XY tree of seven spins with a mode that reaches one spin

With Pauli matrices X, Y, Z, and no cut-off on the quanta, whose energy is the unit,
H = h + a†a + gV(a + a†), g = 1,
h = 0.5(X₁ + X₂ + X₃ + X₄ + X₅ + X₆ + X₇) − 0.5(X₁X₂ + Y₁Y₂ + X₂X₃ + Y₂Y₃ + X₂X₇ + Y₂Y₇ + X₃X₄ + Y₃Y₄ + X₃X₆ + Y₃Y₆ + X₄X₅ + Y₄Y₅),
V = X₁.
Enclose the lowest energy E.

Bounds are rounded outwards (lower ones down, upper ones up). Gaps come from the printed numbers.

h has the lowest level −6.867. With |A|² = A†A, dropping |a + gV|² leaves h − V² ≥ −7.867, where
V² = 1.
The bound ignores the commutators
C = [h, V] = iZ₁Y₂,
D = [V, C] = 2Y₁Y₂,
C†C = 1.

Eigenstates have ⟨[H, Va]⟩ = ⟨(C − V)a − gV²⟩ = 0. Adding cg times this and its adjoint turns the square into |a + g(1 − c)V − gcC|², and leaves h − g²[(1 + c²)V² − c(1 − c)D + c²C†C]. Its lowest level, a lower bound on E for any c, is at least −7.855 at c = 0.03, −7.850 at 0.05, −7.849 at 0.1, −7.863 at 0.15 and −7.891 at 0.2 (near the best of eleven values tried, 70 ms in all). For c = 0.1 the operator is
h − 1.01V² + 0.09D − 0.01C†C = −1.02 + 0.5(X₁ + X₂ + X₃ + X₄ + X₅ + X₆ + X₇) − 0.5(X₁X₂ + X₂X₃ + Y₂Y₃ + X₂X₇ + Y₂Y₇ + X₃X₄ + Y₃Y₄ + X₃X₆ + Y₃Y₆ + X₄X₅ + Y₄Y₅) − 0.32Y₁Y₂.

The adiabatic bound works with the coordinate q = (a + a†)/2 instead. The zero-point energy of an oscillator of frequency κ gives a†a ≥ (1 − κ²)q² − (1 − κ)/2, and what is left can be minimized at each q. The lowest level of h + 2qV is concave in q, so it lies above its chords, and its slope is at most 2 in size. At q = −1.2, −1, …, 1.2 it is at least −7.324, −6.93, −6.538, −6.15, −6.115, −6.485, −6.867, −7.256, −7.648, −8.042, −8.438, −8.834, −9.231. With κ = 0.25 the worst piece is −6.849 − 1.985q + 0.9375q² − 0.375, at q ≈ 1.059, so E ≥ −8.275. A finer and wider grid gives −8.275 at κ = 0.25, and a coherent state at q = 1 gives E ≤ −7.833.

Ritz gives −7.465 with 1 quantum, −7.701 with 2, −7.824 with 4 and −7.8358409 with 8. From below, E ≥ x if every 128×128 pivot Fₙ = h + n − x − (n + 1)g²VFₙ₊₁⁻¹V is positive, where a completed square shows Fₙ ≥ n/2 for large n. With that and Ritz at 19 quanta, E is in [−7.8358483, −7.8358482] (0.5 s). Relative to the shift from h's level (≈ 0.969) the gaps are 3.2% (square), 1.4% (commutator) and 45% (adiabatic).

uncertified means | h | D
lowest level at c = 0 | −6.87 | 0.51
at c = 0.1 | −6.86 | 0.34
Ritz state, with ⟨a†a⟩ ≈ 0.98 | −6.85 | 0.27

As g varies, with the lower bounds on the left:
g | square | commutator (c) | adiabatic (κ) | E | coherent state
0.25 | −6.930 | −6.928 (0.1) | −7.127 (0.75) | [−6.927, −6.926] | −6.925
0.5 | −7.117 | −7.111 (0.1) | −7.433 (0.55) | [−7.106, −7.105] | −7.103
0.75 | −7.430 | −7.418 (0.1) | −7.807 (0.35) | [−7.408, −7.407] | −7.405
1 | −7.867 | −7.849 (0.1) | −8.275 (0.25) | [−7.836, −7.835] | −7.833
1.5 | −9.117 | −9.085 (0.05) | −9.544 (0.1) | [−9.073, −9.072] | −9.071
2 | −10.867 | −10.826 (0.05) | −11.300 (0.05) | [−10.815, −10.814] | −10.814